The hyperfine ground state of a trapped electron with 98 nuclei

A spin 1/2, S₁, has H = Σ A S₁·I (model values, MHz) with 6 × ²³Na (I = 3/2, A = 60), 6 × ¹⁹F (I = 1/2, A = 30), 6 × ¹⁹F (I = 1/2, A = 24), 8 × ¹⁹F (I = 1/2, A = 20), 12 × ³⁵Cl (I = 3/2, A = 15), 12 × ²³Na (I = 3/2, A = 12), 24 × ¹⁹F (I = 1/2, A = 6) and 24 × ²³Na (I = 3/2, A = 3). Bound the lowest energy E₀.

Bounds are rounded outwards (lower ones down, upper ones up), term by term in the sums for δ. Errors come from the printed bounds.

E₀ is at least the sum of the minima of H's parts, and for spins a ≤ b a dot product lies between −a(b+1) and ab. Nucleus by nucleus, E₀ ≥ −6×60×(1/2)×(3/2 + 1) − 6×30×(1/2)×(1/2 + 1) − 6×24×(1/2)×(1/2 + 1) − 8×20×(1/2)×(1/2 + 1) − 12×15×(1/2)×(3/2 + 1) − 12×12×(1/2)×(3/2 + 1) − 24×6×(1/2)×(1/2 + 1) − 24×3×(1/2)×(3/2 + 1) = −1416.

Call the groups' total spins S₂ to S₉. A star of bonds has no sign problem, so by Perron–Frobenius the ground state has each at its largest size, K = 6×3/2 = 9 for S₂, 6×1/2 = 3 for S₃, 6×1/2 = 3 for S₄, 8×1/2 = 4 for S₅, 12×3/2 = 18 for S₆, 12×3/2 = 18 for S₇, 24×1/2 = 12 for S₈ and 24×3/2 = 36 for S₉. Lieb–Mattis gives its total spin, S = |9 + 3 + 3 + 4 + 18 + 18 + 12 + 36 − 1/2| = 205/2. The collinear state gives E₀ ≤ −(1/2)×(60×9 + 30×3 + 24×3 + 20×4 + 15×18 + 12×18 + 6×12 + 3×36) = −724, and group by group E₀ ≥ −60×(1/2)×(9 + 1) − 30×(1/2)×(3 + 1) − 24×(1/2)×(3 + 1) − 20×(1/2)×(4 + 1) − 15×(1/2)×(18 + 1) − 12×(1/2)×(18 + 1) − 6×(1/2)×(12 + 1) − 3×(1/2)×(36 + 1) = −809.

Slice the couplings into nested layers, each with one coupling to a sum of spins S(…):
  30 S₁·S₂ ≥ −30×(1/2)×(9 + 1) = −150
  6 S₁·S(2,3) ≥ −6×(1/2)×(12 + 1) = −39
  4 S₁·S(2,3,4) ≥ −4×(1/2)×(15 + 1) = −32
  5 S₁·S(2,3,4,5) ≥ −5×(1/2)×(19 + 1) = −50
  3 S₁·S(2…6) ≥ −3×(1/2)×(37 + 1) = −57
  6 S₁·S(2…7) ≥ −6×(1/2)×(55 + 1) = −168
  3 S₁·S(2…8) ≥ −3×(1/2)×(67 + 1) = −102
  3 S₁·S(2…9) ≥ −3×(1/2)×(103 + 1) = −156
So E₀ ≥ −754.

For spin 1/2 and A > 0 the ground state has every group up and the central spin down, mixed with single flip-flops. Its energy is −ΣAK/2 − δ, where the secular equation reads δ = Σ A²K/(2ΣAK + 2δ − A). Here 2ΣAK = 2896 and A²K = 60²×9 = 32400, 30²×3 = 2700, 24²×3 = 1728, 20²×4 = 1600, 15²×18 = 4050, 12²×18 = 2592, 6²×12 = 432, 3²×36 = 324. The right side falls with δ, so upper and lower bounds alternate, starting from half the largest A:
  δ ≤ 30 gives δ ≥ 32400/2896 + 2700/2926 + 1728/2932 + 1600/2936 + 4050/2941 + 2592/2944 + 432/2950 + 324/2953 ≥ 11.18 + 0.92 + 0.58 + 0.54 + 1.37 + 0.88 + 0.14 + 0.1 = 15.71
  δ ≥ 15.71 gives δ ≤ 32400/2867.42 + 2700/2897.42 + 1728/2903.42 + 1600/2907.42 + 4050/2912.42 + 2592/2915.42 + 432/2921.42 + 324/2924.42 ≤ 11.3 + 0.94 + 0.6 + 0.56 + 1.4 + 0.89 + 0.15 + 0.12 = 15.96
  δ ≤ 15.96 gives δ ≥ 32400/2867.92 + 2700/2897.92 + 1728/2903.92 + 1600/2907.92 + 4050/2912.92 + 2592/2915.92 + 432/2921.92 + 324/2924.92 ≥ 11.297 + 0.931 + 0.595 + 0.55 + 1.39 + 0.888 + 0.147 + 0.11 = 15.908
  δ ≥ 15.908 gives δ ≤ 32400/2867.816 + 2700/2897.816 + 1728/2903.816 + 1600/2907.816 + 4050/2912.816 + 2592/2915.816 + 432/2921.816 + 324/2924.816 ≤ 11.298 + 0.932 + 0.596 + 0.551 + 1.391 + 0.889 + 0.148 + 0.111 = 15.916
So E₀ ≥ −(2896/4 + 15.916) = −739.916, and E₀ ≤ −739.908.

From above, couple spins of sizes a and b to c (a ⊗ b → c), step by step. In a coupled state Sᵢ acts as gᵢS(X) (projection theorem), with g = 1 at first. Joining X to Y adds the energy G times the product S(X)·S(Y), where G = Σ A gᵢgⱼ over the bonds between them:
  Align S(2…7) to 55: g = 3/55 for spin 3, 4/55 for spin 4, 9/55 for spin 9 and 18/55 for spin 18.
  Align S(8,9) to 48: g = 1/4 for spin 12 and 3/4 for spin 36.
  S₁ with S(2…7), 1/2 ⊗ 55 → 109/2: product (3024.75 − 0.75 − 3080)/2 = −28, G = 60×(9/55) + 30×(3/55) + 24×(3/55) + 20×(4/55) + 15×(18/55) + 12×(18/55) = 1268/55, energy −35504/55; g scales by (0.75 − 28)/3024.75 = −1/111 and 112/111.
  S(1…7) with S(8,9), 109/2 ⊗ 48 → 205/2: product (10608.75 − 3024.75 − 2352)/2 = 2616, G = 6×(−1/111)×(1/4) + 3×(−1/111)×(3/4) = −5/148, energy −3270/37.
So E₀ ≤ −35504/55 − 3270/37 < −733.90, with S = 205/2.

Diagonalizing 9 states certifies −739.9128 ≤ E₀ ≤ −739.9127 MHz. Measured from the upper end, and relative to the 15.9127 that it gains below the collinear state, the errors are 4249% for nuclei, 434% for groups, 89% for layers, 0.021% for δ's lower bound on E₀ and 38% for the coupled state. At total Sᶻ = 205/2, ⟨Sᶻ⟩ ≈ −0.489 for S₁, 8.992 for S₂, 2.999 for S₃, 3.000 for S₄, 4.000 for S₅, 17.999 for S₆, 17.999 for S₇, 12.000 for S₈ and 36.000 for S₉.